Anticommuting sets for a compass model on a square pyramid

Each site has a spin ½ with Pauli matrices X, Y, Z, and a string is a product of these. Enclose the lowest eigenvalue E₀ of
  (a) H = Y₁Y₂ + X₁X₄ + Z₁Z₅ + X₂X₃ + X₂X₅ + Z₃Z₄ + Y₃Y₅ + Y₄Y₅
  (b) H = 2X₁X₂ + 2Z₁Z₄ + X₁X₅ + 2Y₂Y₃ + Z₂Z₅ + 2X₃X₄ + Z₃Z₅ + Y₄Y₅

Bounds are rounded outwards (lower ones down, upper ones up). Percentages come from the rounded numbers as printed.

(a) Giving each term its own lowest eigenvalue, E₀ ≥ −8. These terms anticommute:
  Y₁Y₂ with X₁X₄, Z₁Z₅, X₂X₃, X₂X₅
  X₁X₄ with Z₁Z₅, Z₃Z₄, Y₄Y₅
  Z₁Z₅ with X₂X₅, Y₃Y₅, Y₄Y₅
  X₂X₃ with Z₃Z₄, Y₃Y₅
  X₂X₅ with Y₃Y₅, Y₄Y₅
  Z₃Z₄ with Y₃Y₅, Y₄Y₅
A sum Σ aP of mutually anticommuting strings squares to Σ a², so it is at least −√(Σ a²). Splitting the terms into such groups,
  Y₁Y₂ + X₂X₃ ≥ −√(1 + 1) = −√2
  X₁X₄ + Z₃Z₄ + Y₄Y₅ ≥ −√(1 + 1 + 1) = −√3
  X₂X₅ + Z₁Z₅ + Y₃Y₅ ≥ −√(1 + 1 + 1) = −√3
and E₀ ≥ −√2 − 2√3 ≥ −4.8784.

Putting a = ⟨P⟩ gives Σ⟨P⟩² ≤ 1 on any such set. These inequalities can be added with weights, even where the sets overlap. The weighted sets
  1 × {Y₁Y₂, X₁X₄, Z₁Z₅}
  1 × {Y₁Y₂, Z₁Z₅, X₂X₅}
  2 × {X₂X₃, Z₃Z₄, Y₃Y₅}
  1 × {X₁X₄, Z₃Z₄, Y₄Y₅}
  1 × {Z₁Z₅, X₂X₅, Y₄Y₅}
add up to 2⟨Y₁Y₂⟩² + 2⟨X₁X₄⟩² + 3⟨Z₁Z₅⟩² + 2⟨X₂X₃⟩² + 2⟨X₂X₅⟩² + 3⟨Z₃Z₄⟩² + 2⟨Y₃Y₅⟩² + 2⟨Y₄Y₅⟩² ≤ 6. By Cauchy–Schwarz, with each squared coupling divided by its coefficient in that sum,
  ⟨H⟩² ≤ 6·(1/2 + 1/2 + 1/3 + 1/2 + 1/2 + 1/3 + 1/2 + 1/2) = 22,
so E₀ ≥ −√22 ≥ −4.6905.

For an upper bound, start from the uniform mixture with X₂X₃ = X₁X₄ = X₂X₅ = −1. With c = cos θ and s = sin θ, U = exp(iθG/2) has U†PU = cP + i·sPG if P anticommutes with G. Apply U in turn for
  G = X₂Y₃Z₅, c₁ = 15/17, s₁ = −8/17
  G = X₁Z₄Y₅, c₂ = 15/17, s₂ = −8/17
  G = Y₁X₄Z₅, c₃ = 12/13, s₃ = 5/13
  G = X₂Y₃Z₄, c₄ = 12/13, s₄ = 5/13
Only products of the fixed strings have nonzero means in the starting state, so ⟨Y₁Y₂⟩ = 0, ⟨X₁X₄⟩ = −c₂c₃c₄ = −2160/2873, ⟨Z₁Z₅⟩ = −c₂s₃ = −75/221, ⟨X₂X₃⟩ = −c₁c₄ = −180/221, ⟨X₂X₅⟩ = −c₁c₂c₃ = −2700/3757, ⟨Z₃Z₄⟩ = −c₁s₄ = −75/221, ⟨Y₃Y₅⟩ = s₁c₃ = −96/221, ⟨Y₄Y₅⟩ = s₂c₄ = −96/221. This gives ⟨H⟩ = −2160/2873 − 75/221 − 180/221 − 2700/3757 − 75/221 − 96/221 − 96/221 ≤ −3.8324.

Hence −4.6905 ≤ E₀ ≤ −3.8324, a gap of 22% of the trial energy's depth below the spectrum's mean (at 0). Numerically (uncertified) E₀ ≈ −4.3020, so the upper bound has 55% of the slack.

(b) Term by term, E₀ ≥ −12. These terms anticommute:
  X₁X₂ with Z₁Z₄, Y₂Y₃, Z₂Z₅
  Z₁Z₄ with X₁X₅, X₃X₄, Y₄Y₅
  X₁X₅ with Z₂Z₅, Z₃Z₅, Y₄Y₅
  Y₂Y₃ with Z₂Z₅, X₃X₄, Z₃Z₅
  Z₂Z₅ with Y₄Y₅
  X₃X₄ with Z₃Z₅, Y₄Y₅
  Z₃Z₅ with Y₄Y₅
Grouping the terms,
  2X₁X₂ + 2Y₂Y₃ + Z₂Z₅ ≥ −√(4 + 4 + 1) = −3
  2X₃X₄ + 2Z₁Z₄ + Y₄Y₅ ≥ −√(4 + 4 + 1) = −3
  X₁X₅ + Z₃Z₅ ≥ −√(1 + 1) = −√2
and E₀ ≥ −6 − √2 ≥ −7.4143.

The weighted sets
  1 × {X₁X₂, Z₁Z₄}
  6 × {X₁X₂, Y₂Y₃, Z₂Z₅}
  5 × {Y₂Y₃, X₃X₄, Z₃Z₅}
  3 × {Z₁Z₄, X₃X₄, Y₄Y₅}
  4 × {Z₁Z₄, X₁X₅, Y₄Y₅}
add up to 7⟨X₁X₂⟩² + 8⟨Z₁Z₄⟩² + 4⟨X₁X₅⟩² + 11⟨Y₂Y₃⟩² + 6⟨Z₂Z₅⟩² + 8⟨X₃X₄⟩² + 5⟨Z₃Z₅⟩² + 7⟨Y₄Y₅⟩² ≤ 19. By Cauchy–Schwarz,
  ⟨H⟩² ≤ 19·(4/7 + 4/8 + 1/4 + 4/11 + 1/6 + 4/8 + 1/5 + 1/7) = 236531/4620,
so E₀ ≥ −7.1553.

For an upper bound, start from the uniform mixture with X₁X₂ = X₃X₄ = X₁X₅ = −1. Apply U in turn for
  G = X₁Z₂Y₃, c₁ = 15/17, s₁ = −8/17
  G = Y₁Z₄X₅, c₂ = 12/13, s₂ = 5/13
  G = X₁Y₄Z₅, c₃ = 12/13, s₃ = −5/13
  G = X₁Y₂Z₅, c₄ = 40/41, s₄ = 9/41
Then ⟨X₁X₂⟩ = −c₁c₂c₄ = −7200/9061, ⟨Z₁Z₄⟩ = −s₂c₄ = −200/533, ⟨X₁X₅⟩ = −c₂c₃c₄ = −5760/6929, ⟨Y₂Y₃⟩ = s₁ = −8/17, ⟨Z₂Z₅⟩ = −c₁c₂s₄ = −1620/9061, ⟨X₃X₄⟩ = −c₁c₂c₃ = −2160/2873, ⟨Z₃Z₅⟩ = 0, ⟨Y₄Y₅⟩ = c₂s₃c₄ = −2400/6929. This gives ⟨H⟩ = 2·(−7200/9061) + 2·(−200/533) − 5760/6929 + 2·(−8/17) − 1620/9061 + 2·(−2160/2873) − 2400/6929 ≤ −6.1409.

Hence −7.1553 ≤ E₀ ≤ −6.1409, a gap of 17% of the trial energy's depth below the spectrum's mean (at 0). Numerically E₀ ≈ −6.6772, so the upper bound has 53% of the slack.